Ground-space overlaps and the gap of a spin-2 chain with a deformed double valence bond

On an infinite chain with the spin-2 states |2⟩, |1⟩, |0⟩, |−1⟩, |−2⟩, Ω has amplitudes ⋯A(s₁)A(s₂)⋯, where
A(2) = [[0,0,3], [0,0,0], [0,0,0]]
A(1) = [[0,3,0], [0,0,−3], [0,0,0]]
A(0) = [[1,0,0], [0,−3,0], [0,0,1]]
A(−1) = [[0,0,0], [−1,0,0], [0,1,0]]
A(−2) = [[0,0,0], [0,0,0], [1,0,0]]
In H = Σhᵢ, each h projects 2 adjacent sites on the kernel of their density matrix in Ω. Bound the bulk gap Δ.

All bounds are rounded outwards (lower ones down, upper ones up). Percentages come from the printed bounds.

The entries of A(s₁)A(s₂) give the 2-site states that occur in Ω:
(1,1): 3|2,−2⟩ − 3|1,−1⟩ + |0,0⟩
(1,2): 3|2,−1⟩ − 9|1,0⟩ + 3|0,1⟩
(1,3): 3|2,0⟩ − 9|1,1⟩ + 3|0,2⟩
(2,1): −3|1,−2⟩ + 3|0,−1⟩ − |−1,0⟩
(2,2): −3|1,−1⟩ + 9|0,0⟩ − 3|−1,1⟩
(2,3): −3|1,0⟩ + 9|0,1⟩ − 3|−1,2⟩
(3,1): |0,−2⟩ − |−1,−1⟩ + |−2,0⟩
(3,2): |0,−1⟩ − 3|−1,0⟩ + 3|−2,1⟩
(3,3): |0,0⟩ − 3|−1,1⟩ + 3|−2,2⟩
They span 9 of 25 dimensions. Products of length 2 span all 3×3 matrices and 3 sites have exactly 9 zero-energy states. So on any longer stretch those differ only by their end indices, and Ω is the infinite chain's only one.

Lower bounds. Let εₘ be the least nonzero level of m consecutive terms with open ends. Terms more than 1 apart commute, so their products are ≥ 0, and ‖h‖ ≤ 1. Squaring the block and adding its translates, as Knabe did, then gives Δ ≥ (mεₘ − 1)/(m − 1), which no length below makes positive. A semidefinite program also looks for a γ for which H² − γH splits into positive m-term pieces and positive distant products, so Δ ≥ γ.
m | largest matrix | εₘ ≥ | unknowns in the program | γ | seconds
2 | 19 | 0.0616 | 21 | fails (≈ −0.67) | 0.06
3 | 85 | 0.0506 | 768 | none | 0.9
4 | 381 | 0.0432 | – | not run | 0.6

The transfer map E(X) = ΣA(s)XA(s)ᵀ is [[1,9,9], [1,9,9], [1,1,1]] on X₁₁,X₂₂,X₃₃, [[−3,−9], [−1,−3]] on X₁₂,X₂₃ (likewise transposed) and 1 on X₁₃ (likewise transposed). From (x + 6)²x³(x − 1)²(x² − 11x − 8) = 0 its top eigenvalue is λ = (11 + 3√17)/2, with left eigenvector L = diag(1, 5.342, 5.342) and right R = diag(1, 1, 0.1872). The next in modulus is −6, so the correlation length is 1.50.

Inner products of n-site ground states are entries of Eⁿ, here block by block:
E²: [[19,99,99], [19,99,99], [3,19,19]]; [[18,54], [6,18]]; 1
E³: [[217,1161,1161], [217,1161,1161], [41,217,217]]; [[−108,−324], [−36,−108]]; 1
They fix δ = ‖G_XY G_YZ − G_XYZ‖, where G projects on the zero-energy states of adjacent stretches X, Y, Z. Following Fannes, Nachtergaele and Werner, cover the chain by blocks XY of m terms, s = |X| = |Z| sites apart. Each is at least εₘ(1 − G), and those projectors add up to an operator with gap at least 1 − 2δ. Averaging over the s placements gives Δ ≥ (s/m)εₘ(1 − 2δ):
2+1+2 sites: δ ≤ 0.873, no bound
2+2+2 sites: δ ≤ 0.439, Δ ≥ (2/3)·0.0506·0.122 ≥ 0.00411
3+2+3 sites: δ ≤ 0.44, Δ ≥ (3/4)·0.0432·0.12 ≥ 0.00388
Nachtergaele's martingale method instead sorts an excitation by the leftmost site Z at which it leaves the ground space. If YZ has n sites and m terms, X is infinite and δ√n < 1, then Δ ≥ εₘ(1 − δ√n)²/m:
∞+2+1 sites: δ ≤ 0.454, δ√3 ≤ 0.787, Δ ≥ 0.0616·0.213²/2 ≥ 0.00139
∞+3+1 sites: δ ≤ 0.233, δ√4 ≤ 0.466, Δ ≥ 0.0506·0.534²/3 ≥ 0.00480
∞+4+1 sites: δ ≤ 0.12, δ√5 ≤ 0.269, Δ ≥ 0.0432·0.731²/4 ≥ 0.00577

One site has density matrix [[0.01964,0,0,0,0], [0,0.20981,0,0,0], [0,0,0.58374,0,0], [0,0,0,0.12454,0], [0,0,0,0,0.06227]]. A single mode Σₓe^(ikx)(Oₓ − ⟨O⟩)Ω is orthogonal to Ω, so Δ is at most its energy f/S, where f and S are the Fourier sums over all x of ⟨O₀†HOₓ⟩ and of the connected Cₓ = ⟨O₀†Oₓ⟩. Cₓ and S come from unrounded values. The 9 best distinct bounds from Sᶻ and the |s⟩⟨t|, with k the best multiple of π/2 or π/3 for each O:
O | ⟨O⟩ | C₀, C₁, C₂ | f | k | S | Δ ≤
Sᶻ | 0 | 0.662, −0.393, 0.0657 | 0.2693 − 0.2693 cos k | π | 1.588 | 0.340
|1⟩⟨1| | 0.210 | 0.166, −0.0289, 0.0184 | 0.134 + 0.000164 cos k | π | 0.263 | 0.509
|1⟩⟨0| | 0 | 0.584, −0.0539, 0.0521 | 0.209 + 0.0384 cos k | π | 0.906 | 0.189
|1⟩⟨−1| | 0 | 0.125, 0.0480, 0.00410 | 0.0580 + 0.0132 cos k | 0 | 0.229 | 0.311
|1⟩⟨−2| | 0 | 0.0623, 0, 0 | 0.0368 + 0.000752 cos k | π | 0.0623 | 0.579
|0⟩⟨1| | 0 | 0.210, −0.0539, 0.0521 | 0.150 + 0.00497 cos k | π | 0.532 | 0.273
|0⟩⟨0| | 0.584 | 0.243, 0.0929, 0.0145 | 0.195 + 0.0834 cos k | 0 | 0.456 | 0.611
|0⟩⟨−1| | 0 | 0.125, −0.0320, 0.0456 | 0.0496 + 0.000764 cos k | π | 0.376 | 0.130
|0⟩⟨−2| | 0 | 0.0623, 0.00533, 0.000456 | 0.0300 + 0.00130 cos k | 0 | 0.0739 | 0.424
Optimizing a plane wave of one tensor that replaces the A's on 1, 2, 3 sites (36, 180, 900 parameters, 7 s) gives Δ ≤ 0.0329, 0.0277, 0.0272 at k = π.

So 0.00577 ≤ Δ ≤ 0.0272, a width of 79% of the upper bound. Overlapping blocks reach 15% of the upper bound, and the martingale method 21%.